Bounds on ground-state correlations in the ionic Hubbard model on the square bilayer at n = 1

Spin-½ electrons move on an infinite two-dimensional lattice with sites A, B, C and D in each cell. Each cell's bonds, with the far end's cell offset in brackets, are of two types:
  α: A–C, B–D, C–A(1,0), D–B(1,0), C–A(0,1), D–B(0,1), C–A(1,1), D–B(1,1)
  β (between the layers): A–B, C–D
Each site has five bonds.

  H = −Σ_bonds t T_ij + Σ_sites [(U/2) q_i² + ε q_i],

with T_ij = Σ_σ (c†_iσ c_jσ + h.c.) and q_i = n_i − 1. Here t = 1 and U = 5; ε = 2 on A and D; ε = −2 on B and C. There is n = 1 electron per site, and e is the ground-state energy per site. What can be proved about ⟨q(A00)⟩ and ⟨S(A00)·S(C00)⟩, with S_i the spin at i, and about other local means, in any ground state averaged over the translations and point symmetries of H? Sites are named by position, so B10 is site B of cell (1,0).

Bounds and proved ranges are rounded outwards (lower ends down, upper ends up). Percentages and ratios come from the printed numbers.

Averaging also over spin rotations and the particle–hole symmetry changes none of the means bounded here. The state's expectation values (moments) have the given density, and obey four more kinds of constraint. Minimizing and maximizing a mean over all symmetric moments that do so is a semidefinite program, whose dual certifies the range.

Positivity: ⟨O†O⟩ ≥ 0 for every O on one bond, and for all linear combinations of the following. Operators are taken from windows: those of radius 0 to 2, counted in bonds, around the sites A00 C00 hold 2, 10 and 26 sites. The largest supplies c_i; b_i. That of radius 1 supplies S_i; {n_i, n_i²}; c_i c_i; c†_i c_j; c_i c_j; q_i c_j; S_i c_j; c†_i c_j c_j; S_i S_j. Here a pair i, j is a bond; b_iσ = (2n_i,−σ − 1)c_iσ. Adjoints and all spin components are included. These involve 826 moments and give e ≥ −1.401.

Energy: a ground state lies below every trial state. Uncorrelated sites, filled at random so as to minimize just the on-site terms, have energy 0. A Hartree–Fock state with no appreciable local spins and about equal densities on equivalent sites gives e ≤ −1.124. Separate strips holding 4/5 of the bonds, in matrix-product states of bond dimension 120, give e ≤ −1.053. So the moments' energy is held below −1.124.

Stationarity: ⟨[H, O]⟩ = 0 for every number-conserving O. A search among O of low degree gave 23 independent equations with no new moments, raising the bound to −1.395. Of four simple examples, the three most violated without stationarity follow. We write P_ij = c†_i↑ c†_i↓ c_j↓ c_j↑ + h.c., X_ij = Σ_σ (c†_iσ c_jσ + h.c.)(n_i,−σ − ½), Y_ij = Σ_σ (c†_iσ c_jσ + h.c.)(n_i,−σ − n_j,−σ)², S_ij = ½ c†_i σ c_j + h.c. (σ being the Pauli matrices) and R_kij = c†_k↑ c†_k↓ (c_i↓ c_j↑ + c_j↓ c_i↑) + h.c.
O = Σ_σ c†_iσ c_jσ − h.c., with i = C11, j = A11, gives after merging equivalent terms
  −2⟨q(A11)⟩ + 2⟨q(B11)⟩ − 4⟨T(A11,C11)⟩ − 5⟨X(A11,C11)⟩ + 5⟨X(C11,A11)⟩ − ⟨T(A11,D11)⟩ + ⟨T(B11,C11)⟩ − 2⟨T(A11,A12)⟩ − ⟨T(A11,A22)⟩ + 2⟨T(C01,C11)⟩ + ⟨T(C00,C11)⟩ = 0.
Without stationarity, the moments found at the lowest and highest ⟨q(A00)⟩ make it 2.07 and −2.73.
O = Σ_σ c†_iσ c_jσ − h.c., with i = B00, j = A00, gives after merging equivalent terms
  −2⟨q(A00)⟩ + 2⟨q(B00)⟩ − 4⟨T(A00,B00)⟩ − 5⟨X(A00,B00)⟩ + 5⟨X(B00,A00)⟩ − 4⟨T(A00,D00)⟩ + 4⟨T(B00,C00)⟩ = 0.
Without stationarity, the moments found at the lowest and highest ⟨q(A00)⟩ make it 1.94 and −2.50.
O = Σ_σ (n_i,−σ − ½) c†_iσ c_jσ − h.c., with i = C11, j = A11, gives after merging equivalent terms
  −1 + 2⟨q(B11)²⟩ − ⟨q(A11) q(C11)⟩ + 4⟨S(A11)·S(C11)⟩ + 2⟨P(A11,C11)⟩ − 4⟨X(C11,A11)⟩ + 2.5⟨Y(A11,C11)⟩ + ⟨X(B11,C11)⟩ + 2⟨X(C01,C11)⟩ + ⟨X(C00,C11)⟩ − 0.5⟨q(C11) T(A11,D11)⟩ + 2⟨S(C11)·S(A11,D11)⟩ + ⟨R(C11,A11,D11)⟩ − ⟨q(C11) T(A11,A12)⟩ + 4⟨S(C11)·S(A11,A12)⟩ + 2⟨R(C11,A11,A12)⟩ − 0.5⟨q(C11) T(A11,A22)⟩ + 2⟨S(C11)·S(A11,A22)⟩ + ⟨R(C11,A11,A22)⟩ = 0.
Without stationarity, the moments found at the lowest and highest ⟨q(A00)⟩ make it 0.79 and −0.13.

Stability: the state is a ground state of H − μN for some chemical potential μ, so ⟨O†[H − μN, O]⟩ ≥ 0. This is imposed for linear combinations of one-site operators from the window of radius 1. Particle–hole symmetry allows μ = 0, so they may add or remove particles. For Hermitian O it is the sum rule ⟨[O, [H, O]]⟩ ≥ 0:
  O = q(A00) gives ⟨T(A00,B00)⟩ + 4⟨T(A00,C00)⟩ ≥ 0.

The table has the proved ranges as constraints are added, and then as some are weakened again.
constraints | ⟨q(A00)⟩ | ⟨S(A00)·S(C00)⟩ | seconds
single bonds and energy | −0.948 to 0.603 | −0.740 to 0.168 | <0.1
positivity and energy | −0.671 to −0.009 | −0.287 to 0.069 | 7
+ stationarity | −0.544 to −0.157 | −0.253 to 0.062 | 5
+ stability | −0.543 to −0.157 | −0.253 to 0.062 | 6
no energy ceiling | −0.595 to −0.056 | −0.320 to 0.154 | 6
no energy ceiling and no stability | −0.698 to 0.904 | −0.343 to 0.250 | 5
For ⟨q(A00)⟩, stationarity narrows the range by 42%. With no ceiling it is 1.4 times as wide, and there stability cuts 66% of the range. For ⟨S(A00)·S(C00)⟩, stationarity narrows the range by 12%. With no ceiling it is 1.5 times as wide, and there stability cuts 20% of the range.

With all constraints, the proved ranges are these, beside uncertified values.
mean | bonds apart | proved range | best trial state
⟨q(A00)⟩ | 0 | −0.543 to −0.157 | −0.494
⟨T(A00,B00)⟩ | 1 | −0.060 to 1.217 | 0.684
⟨T(A00,C00)⟩ | 1 | 0.422 to 0.787 | 0.675
⟨S(A00)·S(C00)⟩ | 1 | −0.253 to 0.062 | −0.043
⟨S(A00)·S(B00)⟩ | 1 | −0.419 to 0.131 | −0.044
⟨q(A00) q(B00)⟩ | 1 | −0.425 to 0.050 | −0.302
⟨q(A00) q(C00)⟩ | 1 | −0.398 to −0.008 | −0.301
⟨P(A00,C00)⟩ | 1 | −0.033 to 0.090 | 0.057
⟨P(A00,B00)⟩ | 1 | −0.075 to 0.134 | 0.059

The sign of the spin correlation is left open for ⟨S(A00)·S(C00)⟩ and ⟨S(A00)·S(B00)⟩. The energy itself is known to 24% of the 1.124 gained over the uncorrelated sites: −1.395 ≤ e ≤ −1.124.